A moment bootstrap for the site-dependent Hubbard model on the tetragonal lattice of chains at n = 1

Spin-½ electrons move on an infinite three-dimensional lattice with sites A and B in each cell. Each cell's bonds, with the far end's cell offset in brackets, are of two types:
  α (chains): A–B, B–A(0,1,1), with t = 1
  β (between chains): B–A(1,0,0), B–A(0,1,0), B–A(0,0,1), A–B(1,−1,−1), with t = 0.5
Each site has six bonds.

  H = −Σ_bonds t T_ij + Σ_sites (U/2) q_i²,

with T_ij = Σ_σ (c†_iσ c_jσ + h.c.) and q_i = n_i − 1. Here U = −2 on A; U = 4 on B. There is n = 1 electron per site, and e is the ground-state energy per site. Which families of operators raise the lower bound on e most?

Bounds on e are rounded outwards (lower ones down, upper ones up). Gaps and percentages come from the rounded bounds.

For any operators O_a, the matrix ⟨O_a† O_b⟩ is positive semidefinite. The expectation values (moments) of a ground state averaged over the symmetries of H, particle–hole included, obey this. So the least energy of all symmetric moments that do, and that have the given density, is a lower bound, which a sum of squares certifies. Sites are named by position, so B100 is site B of cell (1,0,0). The equations of motion
  [c↑(A111), H] = −0.5 [c↑(B011) + c↑(B101) + c↑(B110) + c↑(B200)] − [c↑(B100) + c↑(B111)] − 2(n↓(A111) − ½) c↑(A111),
  [c↑(B100), H] = −0.5 [c↑(A011) + c↑(A101) + c↑(A110) + c↑(A200)] − [c↑(A100) + c↑(A111)] + 4(n↓(B100) − ½) c↑(B100)
suggest which O to try.

Positive density matrices on single bonds, kept throughout, give e ≥ −3.7579. At that optimum the amplitudes g = ⟨c†_i↑ c_j↑⟩ around site A have Σg² = 6 × 0.499² ≈ 1.494, above Pauli's limit ⟨n↑⟩(1 − ⟨n↑⟩) = 0.500 × 0.500 ≈ 0.250. Operators are taken from windows: those of radius 0 to 2, counted in bonds, around the sites A011 B100 hold 2, 12 and 38 sites. Taking as O every c_i and c†_i in the largest window gives −1.7958. That optimum has Σg² = 2 × 0.1998² + 4 × 0.1797² ≈ 0.209. The site is empty, spin up, spin down or doubly occupied with probabilities 0.404, 0.096, 0.096 and 0.404, for which Cauchy–Schwarz allows 0.096(√0.404 + √0.404)² ≈ 0.155, so no state has these moments. Adding b_iσ = (2n_i,−σ − 1)c_iσ gives −1.5131. With windows of radius 0, 1 and 2 this bound is −3.7579, −1.6375 and −1.5131.

Upper bounds come from trial states. Uncorrelated sites, filled at random so as to minimize just the on-site terms, have energy −0.5. A BCS state (on-site pair amplitudes up to 0.13, local spins up to 0.18, a net spin of 0.06 per site) gives e ≤ −1.1972. Separate rods holding 2/3 of the bonds, in matrix-product states of bond dimension 50, give e ≤ −1.0270. A gap is the distance from a lower bound to −1.1972, relative to the energy −0.5 + 1.1972 = 0.6972 gained over the uncorrelated sites.

Each round now tries every remaining family and keeps the best. One-site operators fill the window of radius 2, and the others that of radius 1, which has 15 bonds. Here a pair i, j is a bond; a triple i, j, k is any three connected sites; l is two bonds from i; S is the spin. Adjoints and all spin components are included. The 4-site ρ is the density matrix of the sites A011 B011 B100 A111. A ground state also has ⟨[H, O]⟩ = 0, which is tried for number-conserving O of low degree whose equation needs no new moments. Trials above a size limit were skipped. Each entry is the rise of the rounded lower bound, in percent of the distance 0.3159 from −1.5131 to the upper bound, and 0 stands for anything under 0.05.
family | new moments at first | round 1 | round 2 | round 3 | round 4
{n_i, n_i², S_i, c†_i c_j} | 286 | 0 | 0 | 0 | not tried
{c_i c_i, c_i c_j} | 97 | 0 | 0 | 0 | not tried
q_i c_j | 168 | 4.6 | 0.3 | 0.5 | not tried
S_i c_j | 200 | 11.1 | kept | kept | kept
c†_i c_j c_j | 166 | 4.3 | 0.3 | 0.5 | kept
S_i S_j | 69 | 0 | 0 | 0 | 0
c_i c_j c_k | 594 | 0 | 0 | not tried | not tried
S_i c_l | 740 | 1.2 | 0.9 | kept | kept
4-site ρ | 252 | 1.5 | 0.1 | 0.1 | not tried
⟨[H, O]⟩ = 0 | 0 | no equations | no equations | 0.1 | 0.4
Most of what q_i c_j offered in round 1 is also supplied by S_i c_j. Most of what c†_i c_j c_j offered in round 1 is also supplied by S_i c_j.

In the ladder each row adds to those above it. The last columns are some uncertified means at one optimum. Sums and limits use their unrounded values.
added | moments | largest matrix | seconds for this solve alone | lower bound | gap | q_i² on B | T_ij on α | T_ij on β | S_i·S_j on α | S_i·S_j on β | Σg² | its Cauchy–Schwarz limit
bonds only | 14 | 4 | <0.1 | −3.7579 | 367% | 0.469 | 1.996 | 1.996 | −0.398 | −0.398 | 1.494 | 0.249
c_i | 31 | 38 | <0.1 | −1.7958 | 86% | 0.126 | 0.799 | 0.719 | −0.109 | −0.099 | 0.209 | 0.155
b_i | 74 | 76 | <0.1 | −1.5131 | 45% | 0.273 | 0.946 | 0.479 | −0.024 | −0.051 | 0.169 | 0.200
S_i c_j | 274 | 106 | 0.3 | −1.4780 | 40% | 0.310 | 0.978 | 0.483 | −0.102 | −0.020 | 0.178 | 0.226
S_i c_l | 1177 | 166 | 3 | −1.4750 | 40% | 0.310 | 0.978 | 0.479 | −0.104 | −0.024 | 0.177 | 0.226
c†_i c_j c_j | 1535 | 196 | 5 | −1.4735 | 40% | 0.312 | 0.978 | 0.480 | −0.103 | −0.025 | 0.177 | 0.226
⟨[H, O]⟩ = 0 | 1535 | 196 | 5 | −1.4722 | 39% | 0.310 | 0.979 | 0.479 | −0.104 | −0.025 | 0.177 | 0.228
A spin with six neighbours has Σ_j S_i·S_j ≥ −2. In the row 'c_i', site A holds a spin with probability 0.192, which allows −0.384, yet the sum is −0.614. The later rows respect this to 0.01 at that site.

From the bound −1.4722 after round 4, leaving out c_i costs 0.5225; b_i costs 0.2214; S_i c_j costs 0.0229; S_i c_l costs 0.0039; c†_i c_j c_j costs 0.0026; ⟨[H, O]⟩ = 0 costs 0.0013.

The gap 0.2750 of the best bound splits among the terms of H by the difference of their uncertified means:
term | coefficient per site | mean in the bound | in the best trial state | part of the gap
q_i² on A | −0.5 | 0.6482 | 0.5222 | 0.063
q_i² on B | 1 | 0.3103 | 0.4360 | 0.126
T_ij on α bonds | −1 | 0.9790 | 0.9926 | −0.014
T_ij on β bonds | −1 | 0.4794 | 0.3795 | 0.100

Result: −1.4722 ≤ e ≤ −1.1972, a gap of 39%.